Testing seven moments of four fermion modes

The c are fermion operators, and n = c†c. Does any state have these means?
  (a) ⟨n₂⟩ = 0.75, ⟨n₃⟩ = 0.8, ⟨n₄⟩ = 0.65, ⟨n₂n₃⟩ = 0.3, ⟨n₂n₄⟩ = 0.25, ⟨n₃n₄⟩ = 0.25, ⟨c†₁c†₂c₄c₃⟩ = 0.5
  (b) ⟨n₂⟩ = 0.8, ⟨n₃⟩ = 0.3, ⟨n₄⟩ = 0.35, ⟨n₂n₃⟩ = 0.15, ⟨n₂n₄⟩ = 0, ⟨n₃n₄⟩ = 0, ⟨c†₁c†₂c₄c₃⟩ = 0.4
  (c) ⟨n₂⟩ = 0.7, ⟨n₃⟩ = 0.15, ⟨n₄⟩ = 0.7, ⟨n₂n₃⟩ = 0.05, ⟨n₂n₄⟩ = 0.45, ⟨n₃n₄⟩ = 0.05, ⟨c†₁c†₂c₄c₃⟩ = −0.1
  (d) ⟨n₂⟩ = 0.5, ⟨n₃⟩ = 0.7, ⟨n₄⟩ = 0.65, ⟨n₂n₃⟩ = 0.05, ⟨n₂n₄⟩ = 0.4, ⟨n₃n₄⟩ = 0.1, ⟨c†₁c†₂c₄c₃⟩ = −0.3

(a) For A = x₁·c†₂c₄c₃ + x₂·n₃c₁ + x₃·n₄c₁ with real x, every state has ⟨A†A + AA†⟩ = xᵀMx ≥ 0 (the T2 condition). Here Mᵢⱼ is the real part of ⟨Oᵢ†Oⱼ + OⱼOᵢ†⟩, for the operators O in A. The given means are real, so the adjoint of each operator has the same mean:
  M₁₁ = ⟨n₂⟩ − ⟨n₂n₃⟩ − ⟨n₂n₄⟩ + ⟨n₃n₄⟩; M₁₂ = −⟨c†₁c†₂c₄c₃⟩; M₁₃ = −⟨c†₁c†₂c₄c₃⟩
  M₂₂ = ⟨n₃⟩; M₂₃ = ⟨n₃n₄⟩
  M₃₃ = ⟨n₄⟩
With the given numbers, M = [[0.45, −0.5, −0.5], [−0.5, 0.8, 0.25], [−0.5, 0.25, 0.65]]. No principal 2 × 2 minor is negative. Completing squares,
  20xᵀMx = (1/9)(9x₁ − 10x₂ − 10x₃)² + (11/36)(4x₂ − 5x₃)² − (23/4)x₃².

The squared forms are independent, so a negative coefficient makes xᵀMx negative for some x, and no state has these means. For example, A = n₃c₁ + n₄c₁ + 2c†₂c₄c₃ demands 4⟨n₂⟩ + ⟨n₃⟩ + ⟨n₄⟩ − 4⟨n₂n₃⟩ − 4⟨n₂n₄⟩ + 6⟨n₃n₄⟩ − 8⟨c†₁c†₂c₄c₃⟩ ≥ 0, but 4·0.75 + 0.8 + 0.65 − 4·0.3 − 4·0.25 + 6·0.25 − 8·0.5 = −0.25.

(b) With the given numbers, M = [[0.65, −0.4, −0.4], [−0.4, 0.3, 0], [−0.4, 0, 0.35]]. Completing squares,
  20xᵀMx = (2/3)(−4x₁ + 3x₂)² + (1/21)(7x₁ − 24x₃)² − (143/7)x₃².

No state has these means: A = n₃c₁ + n₄c₁ + c†₂c₄c₃ demands ⟨n₂⟩ + ⟨n₃⟩ + ⟨n₄⟩ − ⟨n₂n₃⟩ − ⟨n₂n₄⟩ + 3⟨n₃n₄⟩ − 4⟨c†₁c†₂c₄c₃⟩ ≥ 0, but 0.8 + 0.3 + 0.35 − 0.15 − 4·0.4 = −0.3.

(c) With the given numbers, M = [[0.25, 0.1, 0.1], [0.1, 0.15, 0.05], [0.1, 0.05, 0.7]]. Completing squares,
  20xᵀMx = (1/3)(2x₁ + 3x₂ + x₃)² + (1/33)(11x₁ + 4x₃)² + (145/11)x₃².

No square has a negative coefficient, which proves nothing by itself. But the means are those of −2|1100⟩ + |1010⟩ − 2|1001⟩ + |0110⟩ + 3|0101⟩ + |0011⟩ (created in the order of the modes), of squared norm 20.

(d) With the given numbers, M = [[0.15, 0.3, 0.3], [0.3, 0.7, 0.1], [0.3, 0.1, 0.65]]. Completing squares,
  20xᵀMx = 3(x₁ + 2x₂ + 2x₃)² + 2(x₂ − 5x₃)² − 49x₃².

No state has these means: A = −n₃c₁ − n₄c₁ + 2c†₂c₄c₃ demands 4⟨n₂⟩ + ⟨n₃⟩ + ⟨n₄⟩ − 4⟨n₂n₃⟩ − 4⟨n₂n₄⟩ + 6⟨n₃n₄⟩ + 8⟨c†₁c†₂c₄c₃⟩ ≥ 0, but 4·0.5 + 0.7 + 0.65 − 4·0.05 − 4·0.4 + 6·0.1 + 8·(−0.3) = −0.25.